Does a sum of classical squares stay positive?

(a) On the line, with [x, p] = i, let H be the Weyl-ordered operator with the symbol h = (x² + p²)² + p². Prove or refute the claim H ≥ 0, and enclose E₀, the infimum of ⟨H⟩.
(b) As in (a), with h = (x² + p² − 2)² + p².

Bounds are rounded outwards (lower ones down, upper ones up). Gaps and percentages come from the rounded numbers as printed.

(a) Expanded, h = x⁴ + 2x²p² + p⁴ + p². Weyl ordering turns x²p² into px²p − 1/2. So H = p⁴ + 2px²p + p² + x⁴ − 1.

H is real, so take ψ real. Products are reduced by parts: ∫fψψ′ = −½∫f′ψ², ∫fψ′ψ″ = −½∫f′ψ′² and ∫fψψ″ = ∫(½f″ψ² − fψ′²).

The squares
  ‖ψ″ − x²ψ + ψ‖² = ⟨p⁴ + 2px²p − 2p² + x⁴ − 2x² − 1⟩
  3‖ψ′ + (13/16)xψ‖² = ⟨3p² + (507/256)x² − 39/16⟩
  (5/256)‖xψ‖² = ⟨(5/256)x²⟩
add up to ⟨H − 39/16⟩, so E₀ ≥ 39/16 = 2.4375.

Mixing xψ′ into the squares does better:
  ‖ψ″ + x²ψ + 2xψ′ + (23/25)ψ‖² = ⟨p⁴ + 2px²p − (96/25)p² + x⁴ − (104/25)x² + 629/625⟩
  (121/25)‖ψ′ + (112/121)xψ‖² = ⟨(121/25)p² + (12544/3025)x² − 112/25⟩
  (8/605)‖xψ‖² = ⟨(8/605)x²⟩
These add up to ⟨H − 1546/625⟩, so E₀ ≥ 1546/625 = 2.4736.

The state e^(−9x²/20) has ⟨p⁴⟩ = 243/400, ⟨px²p⟩ = 3/4, ⟨p²⟩ = 9/20 and ⟨x⁴⟩ = 25/27, so E₀ ≤ 243/400 + 3/2 + 9/20 + 25/27 − 1 = 26821/10800 < 2.4835.

So 2.4736 ≤ E₀ ≤ 2.4835, a gap of 0.40% of |E₀|. Numerically (uncertified) E₀ ≈ 2.48076. On the same scale the lower bounds 2.4375 and 2.4736 miss it by 1.7% and 0.29%, and the upper by 0.11%. The claim holds here. It can fail: the symbol x²p² gives px²p − 1/2, whose infimum is −1/4.

(b) Expanded, h = x⁴ + 2x²p² + p⁴ − 4x² − 3p² + 4. So H = p⁴ + 2px²p − 3p² + x⁴ − 4x² + 3.

The squares
  ‖ψ″ − x²ψ + (51/25)ψ‖² = ⟨p⁴ + 2px²p − (102/25)p² + x⁴ − (102/25)x² + 1351/625⟩
  (27/25)‖ψ′ + (7/27)xψ‖² = ⟨(27/25)p² + (49/675)x² − 7/25⟩
  (1/135)‖xψ‖² = ⟨(1/135)x²⟩
add up to ⟨H − 699/625⟩, so E₀ ≥ 699/625 = 1.1184.

Mixing xψ′ into the squares does better:
  ‖ψ″ + x²ψ + 2xψ′ + (3/4)ψ‖² = ⟨p⁴ + 2px²p − (7/2)p² + x⁴ − (9/2)x² + 17/16⟩
  (1/2)‖ψ′ + xψ‖² = ⟨(1/2)p² + (1/2)x² − 1/2⟩
These add up to ⟨H − 39/16⟩, so E₀ ≥ 39/16 = 2.4375.

The state e^(−2x²/5) has ⟨p⁴⟩ = 12/25, ⟨px²p⟩ = 3/4, ⟨p²⟩ = 2/5, ⟨x⁴⟩ = 75/64 and ⟨x²⟩ = 5/8, so E₀ ≤ 12/25 + 3/2 − 6/5 + 75/64 − 5/2 + 3 = 3923/1600 < 2.4519.

So 2.4375 ≤ E₀ ≤ 2.4519, a gap of 0.59% of |E₀|. Numerically (uncertified) E₀ ≈ 2.44996. On the same scale the lower bounds 1.1184 and 2.4375 miss it by 54% and 0.51%, and the upper by 0.079%. The claim holds here.